Ground state of 26 particles with the Yukawa repulsion exp(−2r)/r on a spherical cap

26 identical classical particles lie on the part z ≥ −1/2 of the sphere ρ² + z² = 1 (ρ is the distance from the z axis). Each of the 325 pairs adds v = exp(−2r)/r, with r the straight-line distance. Enclose the lowest energy E₀ over all configurations.

Bounds are rounded outwards (lower ones down, upper ones up). Gaps come from the printed bounds.

The tangent in r² at r = 1.44 gives v ≥ 0.1146 − 0.036471r² (rounded outwards). All points lie in a ball of squared radius 1, so Σ_pairs r² ≤ 676, and E₀ ≥ 12.5. A regular 26-gon at ρ = 1 has the distances 0.241, 0.479, 0.709, 0.929, 1.136, 1.326, 1.497, 1.646, 1.771, 1.87, 1.942, 1.985, 2. Unrounded, they give v = 2.56, 0.802, 0.341, 0.168, 0.0907, 0.0531, 0.0335, 0.0226, 0.0164, 0.0127, 0.0106, 0.00950, 0.00916, so E₀ ≤ 107.3.

The best of 600 numerical descents (point group Cs), with its particles grouped by place on the meridian, and with distances and energies from the unrounded positions:
particles | ρ | z | azimuths φ (°) | nearest r | Σv within
1 | 5×10⁻⁵ | 1 | – | 0.768 | 0
7 | 0.71 to 0.72 | 0.7 to 0.71 | 26 77 129 180 231 283 334 | 0.617 | 4.286
9 | 0.993 | 0.11 to 0.13 | 0 41 80 120 160 200 240 280 319 | 0.66 to 0.69 | 4.217
9 | 0.866 | −0.5 | 20 60 100 140 180 220 260 300 340 | 0.591 | 5.991
Pairs between rows add 1.938 (1 with 2), 0.476 (1 with 3), 0.163 (1 with 4), 7.266 (2 with 3), 1.976 (2 with 4), 8.704 (3 with 4). The total, verified and rounded up, gives E₀ ≤ 35.017.

Let K(x, x′) = Σ_m K_m(s, s′) cos m(φ − φ′), s being the place on the meridian. If each K_m is a positive semidefinite form in a few functions of s, then Σ_ij K, with i = j included, is a sum of squares. Subtracting it and sharing the one-body terms among the pairs gives E₀ ≥ 325 min [v − 2K(x, x′) + W(x) + W(x′)] with W = −K(x, x)/25. With functions adapted to the trial configuration above, a semidefinite program picks K at sampled positions, and the minimum is then bounded rigorously on small cells that cover all positions. Its dual, the relaxed optimum, is a pair distribution that no configuration need have. The table gives its (uncertified) particle count and mean z in zones cut midway between the rows above. Gaps are relative to 26a|v′(a)| = 27.4, with a = 0.617 the median nearest distance.
functions for m = 0, 1, … | relaxed optimum | lower bound | gap | seconds
4 3 2 1 | 0.53 at 0.99, 8.35 at 0.63, 3.96 at 0.26, 13.16 at −0.49 | 25.28 | 36% | 5.2
5 4 3 2 2 1 | 0.81 at 0.99, 6.83 at 0.7, 6.75 at 0.2, 11.61 at −0.5 | 30.16 | 18% | 5.4
7 6 5 4 4 3 2 1 1 | 0.8 at 0.98, 6.7 at 0.71, 8.71 at 0.16, 9.79 at −0.5 | 34.400 | 2.3% | 8.6
10 8 8 7 6 6 5 4 4 3 2 1 | 1.32 at 0.97, 6.58 at 0.69, 9 at 0.13, 9.1 at −0.5 | 34.913 | 0.38% | 15
12 11 10 9 9 8 7 7 6 5 5 4 3 2 1 | 1.17 at 0.98, 6.57 at 0.7, 9.13 at 0.13, 9.13 at −0.5 | 34.949 | 0.25% | 36

A harmonic costs nothing on a thin ring where its own sum vanishes. On the trial's first row of 9, the unrounded angles give Σ_ij cos m(φ − φ′) = 7×10⁻⁷, 0.01, 2×10⁻⁵, 5×10⁻⁵, 0.0002, 9×10⁻⁵, 0.1, 3×10⁻⁵, 80.66, 9×10⁻⁵, 0.25, 0.0004, 0.0001, 0.003 for m = 1 to 14. Of the best kernel's gap of 0.068 (with shares from unrounded values), 34% is the trial's Σ_ij K, led by m = 0 (25%) and m = 7 (5%). Passing from sampled positions to whole cells loses 43%, and the rest is pairs above the minimum.

The number n of particles with z > cos(π/8) ≈ 0.924 is 1 in the trial and 1.17 in the best kernel's relaxed optimum. Once n is fixed, pairs with two, one or no particles there can have separate minima. For n = 1 a new kernel gives 25 × 0.1074073 + 300 × 0.1075568 ≥ 34.952. One more kernel is made for n = 0 and one for n = 2 to 26 together (99 s in all), and each n takes the best bound from any kernel, the earlier ones included:
n | E, at least
0 | 35.024
1 | 34.952
2 | 34.968
3 | 35.023
4 to 26 | 35.082
Bounds above 35.017 rule out all but n = 1 and 2 for a ground state. In all, 34.952 ≤ E₀ ≤ 35.017, a gap of 0.24% against the tangent's 82%.